Delsarte–Yudin and Cohn–Woo three-point bounds for 16 particles on the sphere S⁵ with the softened repulsion 1/(r² + 2)³

N = 16 classical particles lie on the unit sphere in ℝ⁶, and r is the chord between two. The energy E sums 1/(r² + 2)³ over all 120 pairs, and E₀ is its minimum.

Bounds are rounded outwards (lower ones down, upper ones up). The percentages that pairs and triples leave or close come from the printed bounds.

With t = x·y = 1 − r²/2, a pair has f(t) = 1/(4 − 2t)³. The zonal polynomials of S⁵ are P₁ = t, P₂ = (6t² − 1)/5, P₃ = (8t³ − 3t)/5, P₄ = (80t⁴ − 48t² + 3)/35, … By the addition theorem, each structure factor S_k = 1 + (1/8) Σ_pairs P_k(t) is a sum of squares. For h = Σ c_k P_k,
E = 128 c₀ − 8 h(1) + Σ_pairs (f − h) + 8 Σ_(k≥1) c_k S_k,
so E₀ ≥ 128 c₀ − 8 h(1) if h ≤ f and c₁, c₂, … ≥ 0.

Where should h touch f? The uniform moments are ⟨t^j⟩ = 0, 1/6, 0, 1/16, … If S₁ to S_m vanished, a particle's 15 partners would have Σ t^j = 16⟨t^j⟩ − 1 = −1, 5/3, −1, 0, … up to j = m. Rule m, the Gauss or Radau quadrature for these sums, puts w partners at each root t of a polynomial. As f's derivatives are nonnegative, its Hermite interpolant there is an h ≤ f. Each has c_k ≥ 0, and proves E₀ ≥ 8 Σ w f. The last column is the rule's own 1 + Σ w P_(m+1)(t), which no real configuration can make negative. All entries are calculated from the unrounded t and w.
m | polynomial | t (w) | f(t) | lower bound | S_(m+1)
1 | 15t + 1 | −1/15 (15) | 0.01416 | 1.699 | −1.9
2 | (t + 1)(21t − 1) | −1 (1.64), 1/21 (13.36) | 0.004630, 0.01680 | 1.8562 | −1.0
3 | 27t² + 15t − 2 | −2/3 (3.43), 1/9 (11.57) | 0.006592, 0.01855 | 1.8977 | 1.6
At m = 4, the rule has a root outside (−1, 1). Rule 3 has S₅ = 1.9, S₆ = 0.39, S₇ = 0.68, S₈ = 1.3, S₉ = 1.1, and nothing negative up to k = 16, so by duality those degrees add nothing.

For an explicit h of degree 3, round the nodes to −0.7, −0.7, 0.1, 0.1 (doubled where h is tangent). Calculated unrounded and shown to 6 decimals, f's divided differences are
order 0: 0.006351, 0.006351, 0.018224, 0.018224
order 1: 0.007056, 0.014842, 0.028775
order 2: 0.009732, 0.017416
order 3: 0.009605
h = 0.006351 + 0.007056(t + 0.7) + 0.009732(t + 0.7)² + 0.009605(t + 0.7)²(t − 0.1)
= 0.015588 + 0.024043t + 0.022219t² + 0.009605t³
= 0.019291 + 0.027645 P₁ + 0.018516 P₂ + 0.006003 P₃.
Here f − h = (t + 0.7)²(t − 0.1)² f⁽⁴⁾(ξ)/24 ≥ 0, h(1) = 0.07146 and E₀ ≥ 1.897.

Could real particles follow rule 3? Call its shells A, B. The polynomials ℓ_a = Σ ℓ_ak P_k that are 1 on shell a and 0 on the others are 0.1429 − 1.2857 P₁, 0.8571 + 1.2857 P₁. Sums of their products would be uniform averages, so a pair in shell c, at t, would carry 16 Σ ℓ_ak ℓ_bk P_k(t)/n_k − ℓ_a(1)δ_bc − ℓ_b(1)δ_ac triangles with the other sides a and b, where n_k = 1, 6 counts harmonics. The table uses the unrounded t and ℓ.
ab on c | Gram determinant | count
AA on A | −0.926 | −0.327
AB on A | 0.198 | 2.755
BB on A | 0.514 | 8.816
AA on B | 0.198 | 0.816
AB on B | 0.514 | 2.612
BB on B | 0.966 | 7.959
The count is negative for AA on A. About one particle, each of its B partners would see others at azimuthal cosines −0.688 (×2.612), 0.1 (×7.959), so (from the unrounded values) their structure factors on S⁴ would start 0, 0, 0.28, 1.56, 1.87, 0.28.

For three distinct particles x, y, z let u = x·y, v = x·z, p = y·z − uv and q = (1 − u²)(1 − v²). The zonal polynomials of the azimuths about x become Q₀ = 1, Q₁ = p, Q₂ = (5p² − q)/4, Q₃ = (7p³ − 3pq)/4, Q₄ = (21p⁴ − 14p²q + q²)/8, Q₅ = (33p⁵ − 30p³q + 5pq²)/8, … Averaged over triples, M_k[i, j] = 14⟨u^i v^j Q_k⟩ + ⟨u^(i+j) (1 − u²)^k⟩ is positive semidefinite, by the same addition theorem, and the Gram determinant requires q ≥ p². A semidefinite program adds this up to total degree D, and interval arithmetic verifies its bound.
D | moments | nearest shells t (w) with w > 0.06, uncertified | lower bound | seconds
6 | 22 | −1 (0.3), −0.63 (3.1), −0.01 (3.1), 0.15 (8.6) | 1.90111 | 0.1
8 | 40 | −0.74 (2.5), −0.05 (6.3), 0.18 (5.8), 0.4 (0.3) | 1.90749 | 0.2
10 | 66 | −0.74 (2.5), −0.5 (0.1), −0.003 (8.5), 0.25 (3.8) | 1.90776 | 1.3
12 | 101 | −0.81 (0.1), −0.74 (2.4), −0.0003 (9), 0.27 (3.4) | 1.90787 | 1.2
14 | 146 | −0.74 (2.5), 8×10⁻⁵ (9.1), 0.27 (3.4) | no gain | 3.8
16 | 203 | −0.74 (2.5), −8×10⁻⁵ (9.1), 0.27 (3.3) | 1.90788 | 13

The best of 1000 numerical descents has, numerically, the same distances around every particle. Its pairs lie at t = −0.800 (×16), −0.368 (×8), 0 (×64), 0.168 (×16), 0.316 (×16), where f = 0.005696, 0.009415, 0.01563, 0.02032, 0.02618 (at the unrounded t). Its verified energy gives 1.90788 ≤ E₀ ≤ 1.91035. Random positions average 2.4871, so the correlation energy (the amount that the upper bound saves) is 0.5768. Pairs alone leave 2.2% of the correlation energy. Triples close 27.0% of that at D = 6, 77.4% at D = 8, 79.5% at D = 10, 80.4% at D = 12, 80.4% at D = 14 and 80.5% at D = 16, leaving 0.43%.

At D = 8 the gain over pairs (uncertified) falls to 79% without M₀, 27% without M₁ and 60% without M₂. It stays above 95% without any one of q ≥ p², M₃ and M₄. At D = 16, S₁ to S₅ are 0, 0.00012, 0.0097, 1.9, 1.4 in the relaxed optimum (where 0 means under 10⁻⁴) and 0, 0.0043, 0, 2.0, 1.2 in the trial. On the trial, the certificate's slack comes from M₃ (59%), M₂ (21%), penalized triangles (15%) and smaller terms (5%).